Cutting the anion of [4]radialene into fragments: lower bounds in the Hubbard model

The neutral parent is C₈H₈, with the SMILES C=C1C(=C)C(=C)C1=C. Its eight carbons, numbered in that order, have one π orbital each, and the eight bonds are 1–2–3–4, 5–6, 7–8, 2–7, 3–5 and 5–7. The Hamiltonian is H = −t Σ hᵢⱼ + U Σ nᵢ↑nᵢ↓, where hᵢⱼ = Σσ (c†ᵢσ cⱼσ + h.c.) hops along a bond. Here t = 1 and U = 8, so energies are in units of t.

We bound E₀, the lowest energy of this finite lattice model with nine π electrons, using interacting pieces of at most six atoms.

Bounds are rounded outwards (lower ones down, upper ones up, after a tiny safety margin that can shift even round values). Gaps and percentages come from the printed numbers.

From above, the best determinant found gives 4.951 and a Lanczos vector of spin 1/2 over 3920 determinants gives E₀ ≤ 3.917, with a hopping energy of −5.70. For a lower bound, put xᵢ = nᵢ − 1 and qᵢ = xᵢ²/2. Since Σxᵢ = 1, the on-site terms equal 8Σqᵢ + 4, and any multiple μ(Σxᵢ − 1) can be subtracted. If H is cut into pieces, E₀ is at least the sum of their lowest eigenvalues, each taken over all electron numbers N and spins S (Anderson's bound).

Start with the bonds. Each term is shared equally among those of the eight pieces that contain it. Here μ = 3.6, which leaves a constant of 7.6. Like pieces share a row.

piece | how many | N, S | energy ≥
−h₁₂ + 8q₁ + (8/3)q₂ − 3.6x₁ − 1.2x₂ | 4 | 2, 0 | −0.775
−h₂₃ + (8/3)(q₂ + q₃) − 1.2(x₂ + x₃) | 4 | 2, 0 | −1.071

So E₀ ≥ 7.6 − 4×0.775 − 4×1.071 = 0.216. The pieces' ground states disagree: ⟨q₂⟩ is 0.074 in {1, 2} but 0.111 in {2, 7} (the symmetry-averaged trial state has 0.119). Moving a little of a term to the piece where it contributes the higher energy raises the sum.

The next table tunes the shares, then adds a free-electron piece that spans the whole graph (its minimum is −Σ|one-electron levels|), and then lets overlapping pieces trade terms Sᵢ·Sⱼ, xᵢxⱼ and longer hops that cancel in the sum. Each entry has its own tuned μ. A piece that lies inside a larger one is dropped. A linking piece is a bond that those rings miss, with its neighbours if that makes at most six.

pieces | how many | atoms in each | equal | tuned | free piece | trades | gap/hopping energy | seconds
bonds | 8 | 2 | 0.262 | 0.324 | 1.595 | 1.595 | 41% | 0.4
stars (an atom and its neighbours) | 4 | 4 | 2.864 | 3.349 | 3.349 | 3.349 | 10% | 0.6
connected triples | 12 | 3 | 1.968 | 2.391 | 2.469 | 2.556 | 24% | 1
squares with linking pieces | 5 | 4 | 2.660 | 3.349 | 3.349 | 3.356 | 9.8% | 1.5
connected sets of four | 17 | 4 | 2.593 | 3.349 | 3.349 | 3.366 | 9.7% | 2.1
bonds with all their neighbours | 4 | 6 | 3.346 | 3.690 | 3.690 | 3.779 | 2.4% | 8.0

For the bonds with all their neighbours, the three steps remove 60%, 0% and 16% of the equal shares' gap.

Here is a whole certificate on the bonds with all their neighbours, with the shares from the column “trades” rounded. Here μ = 2.79, which leaves a constant of 6.79. Copies are images under the symmetries of H. A piece's slack is its mean in the symmetry-averaged trial state less its bound.

piece | copies | N, S | energy ≥ | slack
−0.5(h₁₂ + h₃₄) + 0.04(h₁₃ + h₂₄) − 0.04(h₁₇ + h₄₅) − 0.39h₂₃ − 0.25(h₂₇ + h₃₅) − 0.11h₅₇ + 4(q₁ + q₄) + 3.46(q₂ + q₃) + 0.54(q₅ + q₇) − 1.4(x₁ + x₄) − 1.27(x₂ + x₃) − 0.12(x₅ + x₇) + 0.17(x₁x₃ + x₂x₄) − 0.17(x₁x₇ + x₄x₅) + 0.46x₂x₃ − 0.13(x₂x₇ + x₃x₅) − 0.2x₅x₇ + 0.04(S₁·S₃ + S₂·S₄) − 0.04(S₁·S₇ + S₄·S₅) + 0.05S₂·S₃ − 0.02(S₂·S₇ + S₃·S₅) − 0.01S₅·S₇ | 4 | 7, 3/2 | −0.754 | 0.036
0.01(x₁ + x₄ + x₆ + x₈) − 0.01(x₂ + x₃ + x₅ + x₇) | 1 | free | −0.081 | 0.077

So E₀ ≥ 6.79 − 4×0.754 − 0.081 = 3.693. The slacks of all copies add up to 0.221, which is this certificate's gap up to rounding, and 65% of that lies in the piece on {1, 2, 3, 4, 5, 7} and its images. The best entry in the table of all the cuts gives 3.779 ≤ E₀ ≤ 3.917.